Random isotopes in a harmonic stacked honeycomb lattice: the zero-point energy

Atoms of mass 1 on the infinite stacked honeycomb lattice (honeycomb layers directly above one another) have one displacement x each. A site has 3 in-plane bonds and 2 interlayer bonds. A bond costs ½K(x_i − x_j)², with K = 10 (in-plane) and 1 (interlayer). Independently, with probability 2/3, each atom has its mass multiplied by 1/4.
Bound the quantum ground-state energy per atom, e, with ħ = 1.

Bounds and ranges, including those in percent, are rounded outwards (lower ends down, upper ends up). Gaps and other percentages come from the printed bounds.

Let ξ = 1 or 4 be the factor on an atom's inverse mass, so that ξ_k = ⟨ξᵏ⟩ = 3, 11, 43, 171. With D the force-constant matrix in mass-weighted coordinates, e = ½ tr √D per atom. This is 2.6964 to 2.6967 if every ξ = 1, and 5.3929 to 5.3934 if every ξ = 4. It is jointly concave in the ξ's and, as a trace norm, jointly convex in their square roots. By Jensen's inequality, the uniform crystal with ξ = 3 gives e ≤ 4.671, and that with ξ = 25/9 = ⟨√ξ⟩² gives e ≥ 4.494. The latter is also the energy of two pure domains, up to rounding.

At most μ₀ = 1 mode per atom can have ω > 0. The moments μ_k = tr Dᵏ per atom are sums over closed walks on the atoms. Staying has the weight 32/m, and stepping along a bond −K/m. Using one atom j times brings a factor ξ_j:
μ₁ = 32ξ₁ = 96
μ₂ = 1024ξ₂ + 302ξ₁² = 13982
μ₃ = 32768ξ₃ + 28992ξ₁ξ₂ = 2365760
μ₄ = 1048576ξ₄ + 1236992ξ₁ξ₃ + 648498ξ₂² + 122404ξ₁²ξ₂ + 1200ξ₁⁴ = 429561918

Now 2e sums ω over the modes, and μ_k sums ω²ᵏ. By Hölder's inequality, e ≤ ½√(μ₀μ₁) ≤ 4.8990 and e ≥ ½√(μ₁³/μ₂) ≥ 3.9773. Polynomials that are nonnegative for ω ≥ 0 and have no odd power beyond ω, summed over the modes, do better:
(ω − 6)²(ω − 13)²(ω² + 38ω + 439) = ω⁶ − 488ω⁴ + 120415ω² − 1070004ω + 2670876 ≥ 0, so 2140008e ≤ 2670876μ₀ + 120415μ₁ − 488μ₂ + μ₃, or e ≤ 4.5670.
ω(ω − 8)²(ω − 14)²(149ω³ + 6556ω² + 102356ω + 596288) = 149ω⁸ − 80616ω⁶ + 15792464ω⁴ − 1654553600ω² + 7479836672ω ≥ 0, so 14959673344e ≥ 1654553600μ₁ − 15792464μ₂ + 80616μ₃ − 149μ₄, or e ≥ 4.3276.

Such polynomials with n double roots need the moments up to μ_2n, and the best roots are Gauss nodes. The moments are exact, from an expansion in the fluctuations of ξ with the listed number of terms.
n | μ_2n/μ_(2n−1) | terms | e ≥ | e ≤ | gap/upper bound | seconds from n − 1 to n
2 | 182 | 355 | 4.330 | 4.566 | 5.2% | 0.003
3 | 195 | 2585 | 4.436 | 4.524 | 1.9% | 0.007
4 | 203 | 17595 | 4.474 | 4.513 | 0.86% | 0.03
5 | 208 | 116053 | 4.4893 | 4.5093 | 0.44% | 0.2
6 | 212 | 755985 | 4.4962 | 4.5076 | 0.25% | 2
In all, 4.4962 ≤ e ≤ 4.5076.

The random mixture lies 0.03% to 0.31% above two pure domains, so zero-point motion strictly favours demixing. At other probabilities, with n = 5 or the domains for the lower bound:
probability | μ₁ | μ₂ | e ≥ | e ≤ | excess over domains
0.1 | 41.6 | 3070.38 | 2.9660 (domains) | 2.9747 | at most 0.30%
0.25 | 56 | 5788.875 | 3.3705 (domains) | 3.3846 | at most 0.42%
0.5 | 80 | 10591.5 | 4.0446 (domains) | 4.0617 | at most 0.43%
0.75 | 104 | 15733.875 | 4.7187 (domains) | 4.7320 | at most 0.29%
0.9 | 118.4 | 18982.38 | 5.1232 (domains) | 5.1307 | at most 0.15%